Density-matrix conditions for [12]annulene in the Hubbard model

The molecule is C₁₂H₁₂, with the SMILES C1=CC=CC=CC=CC=CC=C1. Its 12 carbons, numbered in that order, have one π orbital each, and the 12 bonds are 1–2–…–12 and 1–12. The Hamiltonian is H = −t Σ hᵢⱼ + U Σ nᵢ↑nᵢ↓, where hᵢⱼ = Σσ (c†ᵢσ cⱼσ + h.c.) hops along a bond. Here t = 1 and U = 4, so energies are in units of t.

We bound E₀, the lowest energy of this finite lattice model with 12 π electrons and any spin, by minimizing ⟨H⟩ under conditions that every two-electron density matrix obeys. The dual solutions are verified in interval arithmetic.

Bounds are rounded outwards (lower ones down, upper ones up, after a tiny safety margin that can shift even round values). Gaps, gains and their percentages come from the printed numbers.

The Hückel levels are ±2, ±1.732 (twice), ±1 (twice) and 0 (twice), so 12 free electrons leave an open shell, with two in the two orbitals at 0. The best determinant found, which breaks spin symmetry with |n↑ − n↓| up to 0.77, gives E₀ ≤ −5.629 and a Lanczos vector of spin 0 over 853,776 determinants gives E₀ ≤ −6.920, a correlation energy of 1.291.

Averaged over spin rotations and the 24 permutations of the atoms that preserve H, the one- and two-electron density matrices have 287 distinct entries, which fix ⟨H⟩ and are tied by ⟨Σnᵢ⟩ = 12 and ⟨c†c(Σnᵢ − 12)⟩ = 0. Condition D asks for ⟨A†A⟩ ≥ 0 for every combination A of products cc, which gives blocks of 78 singlet and 66 triplet pairs. Alone, it lets all 66 electron pairs take the ground state of two electrons with the one-body terms divided by 11. That energy is at least −0.3517 for a singlet and −0.3393 for a triplet, so E₀ ≥ 66×(−0.3517) = −23.2122. This puts 9.76 electrons in one orbital.

Q does the same for c†c†, and G for c†c less a constant, with 144 charge and 144 spin operators. T1 and T2 ask for ⟨A†A + AA†⟩ ≥ 0 with A made of ccc or of c†cc, in which three-electron terms cancel. Here their terms lie on at most two atoms or on one of the 12 connected triples. Symmetry splits the blocks further.

conditions | largest block | seconds | E₀ ≥ | gap/correlation energy
DQ | 24 | 0.8 | −10.478 | 276%
DG | 36 | 2.7 | −7.587 | 52%
DQG | 36 | 3.1 | −7.494 | 44%
DQG + T1 | 39 | 3.6 | −7.381 | 36%
DQG + T2 terms within a bond | 36 | 2.8 | −7.494 | 44%
DQG + T2 terms on any two atoms | 102 | 5.4 | −7.232 | 24%
DQG + T1 + T2 | 120 | 7.2 | −7.138 | 17%

The optima found violate the missing conditions by these lowest eigenvalues, for A with a unit vector of coefficients over distinct products of spin orbitals.

optimum | Q (singlet, triplet) | G (charge, spin) | T1 (spin ½, 3/2) | T2 (spin ½, 3/2)
D | −4.4, −4.4 | −15, −49 | −2.2, −1.3 | −13, −11
DQ | imposed | −0.91, −0.64 | −0.093, −0.031 | −0.85, −0.66
DG | −0.083, −0.029 | imposed | −0.034, −0.0067 | −0.041, −0.032
DQG | imposed | imposed | −0.015, −0.0022 | −0.034, −0.037
DQG + T1 | imposed | imposed | imposed | −0.024, −0.043

A most violated T2 operator at the DQG optimum has 0%, 96% and 4% of its weight on one, two and three atoms. Of the 0.356 that T1 and T2 gain together, T1 alone brings 32% and T2 within bonds 0%. Taking one block out of DQG lowers its unrounded bound by 0.389 for G's spin block, 0.167 for G's charge block, 0.066 for D's singlets and 0.066 for Q's singlets, and by under 0.001 for D's triplets or Q's triplets. Some of the uncertified optimal moments compare with the symmetry-averaged trial state's as follows.

moment | DQ | DQG | all five | trial state
⟨n₁↑n₁↓⟩ | 0.050 | 0.090 | 0.097 | 0.099
⟨h₁₂⟩ | 1.073 | 0.983 | 0.984 | 0.973
⟨S₁·S₂⟩ | −0.791 | −0.353 | −0.330 | −0.328
natural occupation 5 | 1.857 | 1.714 | 1.730 | 1.691
natural occupation 6 | 1.000 | 1.000 | 1.000 | 1.000
natural occupation 7 | 1.000 | 1.000 | 1.000 | 1.000
natural occupation 8 | 0.143 | 0.286 | 0.270 | 0.309

As U varies, the first three rungs give these lower bounds.

U | best determinant | trial spin | E₀ ≤ | DQ | DG | DQG | last gap/correlation energy
−4 | −29.629 | 0 | −30.920 | −264.001 | −31.598 | −31.494 | 44%
1 | −12.047 | 0 | −12.249 | −13.066 | −12.349 | −12.331 | 41%
2 | −9.337 | 0 | −10.041 | −11.961 | −10.345 | −10.295 | 36%
4 | −5.629 | 0 | −6.920 | −10.478 | −7.587 | −7.494 | 44%
8 | −2.953 | 0 | −3.962 | −8.675 | −4.754 | −4.674 | 71%
16 | −1.494 | 0 | −2.065 | −6.702 | −2.651 | −2.607 | 95%